Cluster expansion of a lattice gas on the checkerboard lattice: how to share the energy among clusters

The infinite checkerboard lattice consists of the integer points (x, y) with x + y odd, with metric R² = x² + y². Only symmetries that also keep the grid of points with x and y both even count. Each site has an occupation n = 0 or 1, and H = Σ V nᵢnⱼ + Σ W nᵢnⱼnₖ − Σ μ nᵢ, counting each pair once, with couplings labelled by symmetry class. W₁ acts on every image of the right triangle (−1,0), (1,0), (0,1) (2 per site). W₂ acts on every image of the right triangle (1,0), (0,1), (2,1) (2 per site).

class | R² | example | pairs per site
1 | 2 | (1,0) to (0,1) | 2
2 | 4 | (−1,0) to (1,0) | 1
3 | 8 | (−1,0) to (1,2) | 2

Bound the ground-state energy per site, E₀, for (V₁, V₂, V₃, W₁, W₂, μ) = (4, 2, 2, −1, 1, 15), (3, 1, 1, 1, −1, 10) and (6, −3, 3, 2, 1, 11).

With spatial averages θ = ⟨n⟩, P = ⟨nᵢnⱼ⟩ and T = ⟨nᵢnⱼnₖ⟩, the energy per site is E = 2V₁P₁ + V₂P₂ + 2V₃P₃ + 2W₁T₁ + 2W₂T₂ − μθ. If a cluster's energy ε averages to E over its symmetry images, then E₀ ≥ min ε. Equal shares divide each coefficient by the number of such terms in the cluster. Optimized shares, from a linear program, move weight between terms that are congruent under the lattice's symmetries. Consistent marginals also allow differences of congruent products that are not in H, which average to zero too. Every bound is checked exactly on all states. The clusters need not be nested, and a site's letter also stands for its value.

sites | cluster | terms in θ, P₁, P₂, P₃, T₁, T₂ | states up to symmetry
5 | a (0,−1), b (2,−1), c (1,0), d (0,1), e (2,1) | 5, 4, 2, 2, 2, 2 | 14
8 | a (0,−1), b (−1,0), c (1,0), d (0,1), e (2,1), f (1,2), g (3,2), k (2,3) | 8, 10, 4, 4, 8, 4 | 76
9 | a (1,−2), b (0,−1), c (2,−1), d (−1,0), e (1,0), f (3,0), g (0,1), k (2,1), l (1,2) | 9, 12, 4, 6, 8, 8 | 168
12 | a (0,−1), b (2,−1), c (−1,0), d (1,0), e (3,0), f (0,1), g (2,1), k (−1,2), l (1,2), m (3,2), o (0,3), p (2,3) | 12, 16, 8, 8, 16, 8 | 570

The 5-site cluster can be checked by hand. The table below lists its states up to symmetry, with their sums of the terms in θ, P₁, P₂, P₃, T₁, T₂, and their energies.
For (4, 2, 2, −1, 1, 15), equal shares for (θ, P₁, P₂, P₃, T₁, T₂) are (−3, 2, 1, 2, −1, 1), which gives ε₁ ≥ −6. Adding (1/4)(a + b + d + e) − c, which averages to 0, gives ε₁′ ≥ −11/2.
For (3, 1, 1, 1, −1, 10), equal shares are (−2, 3/2, 1/2, 1, 1, −1), which gives ε₂ ≥ −5. Adding (1/6)(a + b + d + e) − (2/3)c, which averages to 0, gives ε₂′ ≥ −13/3.
For (6, −3, 3, 2, 1, 11), equal shares are (−11/5, 3, −3/2, 3, 2, 1), which gives ε₃ ≥ −59/10. Adding (37/60)(a + b + d + e) − (37/15)c, which averages to 0, gives ε₃′ ≥ −14/3.

abcde | sums of its terms | ε₁ | 4ε₁′ | 2ε₂ | 6ε₂′ | 10ε₃ | 12ε₃′
00000 | 0, 0, 0, 0, 0, 0 | 0 | 0 | 0 | 0 | 0 | 0
00001 | 1, 0, 0, 0, 0, 0 | −3 | −11 | −4 | −11 | −22 | −19
00011 | 2, 0, 0, 0, 0, 0 | −6 | −22 | −8 | −22 | −44 | −38
00100 | 1, 0, 0, 0, 0, 0 | −3 | −16 | −4 | −16 | −22 | −56
00101 | 2, 1, 0, 0, 0, 0 | −4 | −19 | −5 | −18 | −14 | −39
00111 | 3, 2, 0, 0, 0, 1 | −4 | −18 | −8 | −26 | 4 | −10
01001 | 2, 0, 1, 0, 0, 0 | −5 | −18 | −7 | −19 | −59 | −56
01010 | 2, 0, 0, 1, 0, 0 | −4 | −14 | −6 | −16 | −14 | −2
01011 | 3, 0, 1, 1, 0, 0 | −6 | −21 | −9 | −24 | −51 | −39
01101 | 3, 2, 1, 0, 1, 0 | −5 | −22 | −3 | −11 | −1 | −16
01110 | 3, 2, 0, 1, 0, 0 | −3 | −14 | −4 | −14 | 24 | 14
01111 | 4, 3, 1, 1, 1, 1 | −3 | −13 | −4 | −13 | 47 | 49
11011 | 4, 0, 2, 2, 0, 0 | −6 | −20 | −10 | −26 | −58 | −40
11111 | 5, 4, 2, 2, 2, 2 | −1 | −4 | −2 | −6 | 100 | 120

For (4, 2, 2, −1, 1, 15), take vacancies only at (0,−3), (1,0), (3,0), (0,1), (0,3), (1,4), (3,4), (0,7), with periods (4,0), (2,10) (20-site cell). Its moments (θ, P₁, P₂, P₃, T₁, T₂) are (3/5, 3/10, 9/20, 1/5, 1/5, 1/10), so E₀ ≤ −51/10. The table gives a lowest state of each cluster under equal shares, and its lower bounds. Gaps, in brackets, are relative to the ordering energy (a uniformly random configuration’s energy minus this one’s), −4 + 51/10 = 11/10. An entry “same” repeats the bound to its left.

sites | lowest state | equal | optimized | marginals
5 | 00011 | −6 (82%) | −11/2 (36%) | same
8 | 01011010 | −59/10 (73%) | −125/24 (9.8%) | same
9 | 011101001 | −17/3 (52%) | −97/19 (0.48%) | −148/29 (0.31%)
12 | 111010010111 | −8 (264%) | −88/17 (7.0%) | −148/29 (0.31%)

So −148/29 ≤ E₀ ≤ −51/10. On 5 sites equal shares pick 00011, which, averaged over the cluster's symmetries, gives ⟨c⟩ = 0 but ⟨a⟩ = 1/2, although these are congruent.

For (3, 1, 1, 1, −1, 10), take particles only at (1,0), (0,1), (2,1), (1,2), with periods (4,0), (0,4) (8-site 2×2 cell). Its moments are (1/2, 1/4, 0, 0, 0, 1/4), so E₀ ≤ −4. Gaps, in brackets, are relative to the ordering energy, −11/4 + 4 = 5/4. Consistent marginals gain nothing over optimized shares on these clusters.

sites | lowest state | equal | optimized
5 | 11011 | −5 (80%) | −13/3 (27%)
8 | 00111100 | −23/5 (48%) | −4
9 | 100010111 | −41/9 (44%) | −4
12 | 111010010111 | −31/6 (93%) | −4

So E₀ = −4.

For (6, −3, 3, 2, 1, 11), take particles only where y ≡ 0 mod 3 (6-site cell). Its moments are (1/3, 0, 1/6, 0, 0, 0), so E₀ ≤ −25/6. Gaps, in brackets, are relative to the ordering energy, −1 + 25/6 = 19/6. Consistent marginals gain nothing over optimized shares on these clusters.

sites | lowest state | equal | optimized
5 | 01001 | −59/10 (55%) | −14/3 (16%)
8 | 01101001 | −29/5 (52%) | −25/6
9 | 000111000 | −31/6 (32%) | −25/6
12 | 001110000011 | −16/3 (37%) | −25/6

So E₀ = −25/6.

The linear programs for the two largest clusters took 0.09 s on 9 sites and 0.2 s on 12 sites.